Closed walks for free fermions on a graph of nine sites and twelve bonds

Each site has one fermion mode, and the number of particles is free. Enclose the lowest eigenvalue E₀ of
  (a) H = (−2c₁†c₂ − 3c₁†c₃ − 3c₂†c₃ − 2c₃†c₄ − 2c₃†c₅ − 2c₄†c₅ − 3c₄†c₆ − 3c₄†c₇ − 3c₅†c₈ − 3c₅†c₉ − 2c₆†c₇ − 2c₈†c₉ + h.c.)
  (b) H = (−c₁†c₂ − c₁†c₃ − c₂†c₃ − c₃†c₄ − c₃†c₅ − c₄†c₅ − c₄†c₆ − c₄†c₇ − c₅†c₈ − c₅†c₉ − c₆†c₇ − c₈†c₉ + h.c.)
  (c) H = (−2c₁†c₂ + c₁†c₃ + c₂†c₃ − 2c₃†c₄ − 2c₃†c₅ − 2c₄†c₅ + c₄†c₆ + c₄†c₇ + c₅†c₈ + c₅†c₉ − 2c₆†c₇ − 2c₈†c₉ + h.c.)

Bounds, including intermediate ones, are rounded outwards (lower ones down, upper ones up). Percentages come from the rounded numbers as printed.

(a) Let T be the one-particle matrix. Filling its negative levels gives E₀ = (tr T − S)/2, with S = tr |T|. S is bounded through the traces of powers of T, which are sums over closed walks. Here tr T = 0. Applied to each site's unit vector, T, T² and T³ give
  site 1 (and 2, 6, 7, 8, 9, in another order): (0, −2, −3, 0, 0, 0, 0, 0, 0), (13, 9, 6, 6, 6, 0, 0, 0, 0), (−36, −44, −90, −24, −24, −18, −18, −18, −18)
  site 3 (and 4, 5): (−3, −3, 0, −2, −2, 0, 0, 0, 0), (6, 6, 26, 4, 4, 6, 6, 6, 6), (−90, −90, −52, −96, −96, −24, −24, −24, −24)
Their squared norms add up to tr T² = 6·13 + 3·26 = 156, tr T⁴ = 6·358 + 3·924 = 4920 and tr T⁶ = 6·13780 + 3·39640 = 201600. By Hölder's inequality, √((tr T²)³/tr T⁴) ≤ S ≤ √(n tr T²) for n sites. That is √(156³/4920) ≤ S ≤ √(9·156), or 27.7782 ≤ S ≤ 37.4700.

By the rows' sums of absolute values, every level has a size x between 0 and 10. Sum over the levels a polynomial that is nonnegative there, and whose only odd power is x:
  (x − 4)²(10 − x)(x + 18) = −x⁴ + 228x² − 1568x + 2880, so S ≤ (−4920 + 228·156 + 2880·9)/1568 = 7071/196 ≤ 36.0766
  (x² − 10x + 21)²(x² + 20x + 121) = x⁶ − 137x⁴ + 9223x² − 42000x + 53361, so S ≤ (201600 − 137·4920 + 9223·156 + 53361·9)/42000 ≤ 34.4428
  x(x − 5)²(10 − x)(2x² + 40x + 225) = −2x⁶ + 325x⁴ − 18125x² + 56250x, so S ≥ (2·201600 − 325·4920 + 18125·156)/56250 = 29.008
Finally, E₀ = −S/2.

Hence −17.2214 ≤ E₀ ≤ −14.504, a gap of 19% of the upper bound's depth below the spectrum's mean (at 0). Numerically (uncertified) E₀ ≈ −16.7397, so the upper bound has 82% of the slack.

(b) Here tr T = 0. Applied to each site's unit vector, T, T² and T³ give
  site 1 (and 2, 6, 7, 8, 9): (0, −1, −1, 0, 0, 0, 0, 0, 0), (2, 1, 1, 1, 1, 0, 0, 0, 0), (−2, −3, −5, −2, −2, −1, −1, −1, −1)
  site 3 (and 4, 5): (−1, −1, 0, −1, −1, 0, 0, 0, 0), (1, 1, 4, 1, 1, 1, 1, 1, 1), (−5, −5, −4, −7, −7, −2, −2, −2, −2)
So tr T² = 6·2 + 3·4 = 24, tr T⁴ = 6·8 + 3·24 = 120 and tr T⁶ = 6·50 + 3·180 = 840. By Hölder's inequality, √(24³/120) ≤ S ≤ √(9·24), or 10.7331 ≤ S ≤ 14.6970.

Now x ≤ 4:
  (2x − 3)²(4 − x)(x + 7) = −4x⁴ + 139x² − 363x + 252, so S ≤ (−4·120 + 139·24 + 252·9)/363 = 1708/121 ≤ 14.1158
  (2x² − 9x + 8)²(4x² + 36x + 97) = 16x⁶ − 456x⁴ + 6033x² − 11664x + 6208, so S ≤ (16·840 − 456·120 + 6033·24 + 6208·9)/11664 = 6641/486 ≤ 13.6647
  x(x − 2)²(4 − x)(x² + 8x + 18) = −x⁶ + 26x⁴ − 232x² + 288x, so S ≥ (840 − 26·120 + 232·24)/288 = 137/12 ≥ 11.4166
Finally, E₀ = −S/2.

Hence −6.8324 ≤ E₀ ≤ −5.7083, a gap of 20% of the upper bound's depth below the spectrum's mean (at 0). Numerically E₀ ≈ −6.4641, so the upper bound has 67% of the slack.

(c) Here tr T = 0. Applied to each site's unit vector, T, T² and T³ give
  site 1 (and 2, 6, 7, 8, 9): (0, −2, 1, 0, 0, 0, 0, 0, 0), (5, 1, −2, −2, −2, 0, 0, 0, 0), (−4, −12, 14, 8, 8, −2, −2, −2, −2)
  site 3 (and 4, 5): (1, 1, 0, −2, −2, 0, 0, 0, 0), (−2, −2, 10, 4, 4, −2, −2, −2, −2), (14, 14, −20, −32, −32, 8, 8, 8, 8)
So tr T² = 6·5 + 3·10 = 60, tr T⁴ = 6·38 + 3·156 = 696 and tr T⁶ = 6·500 + 3·3096 = 12288. By Hölder's inequality, √(60³/696) ≤ S ≤ √(9·60), or 17.6166 ≤ S ≤ 23.2380.

Now x ≤ 6:
  (2x − 5)²(6 − x)(x + 11) = −4x⁴ + 339x² − 1445x + 1650, so S ≤ (−4·696 + 339·60 + 1650·9)/1445 ≤ 22.4263
  (x² − 7x + 10)²(x² + 14x + 59) = x⁶ − 68x⁴ + 2211x² − 6860x + 5900, so S ≤ (12288 − 68·696 + 2211·60 + 5900·9)/6860 = 7536/343 ≤ 21.9709
  x(x − 3)²(6 − x)(2x² + 24x + 81) = −2x⁶ + 117x⁴ − 2349x² + 4374x, so S ≥ (2·12288 − 117·696 + 2349·60)/4374 ≥ 19.2235
Finally, E₀ = −S/2.

Hence −10.9855 ≤ E₀ ≤ −9.6117, a gap of 14% of the upper bound's depth below the spectrum's mean (at 0). Numerically E₀ ≈ −10.8990, so the upper bound has 94% of the slack.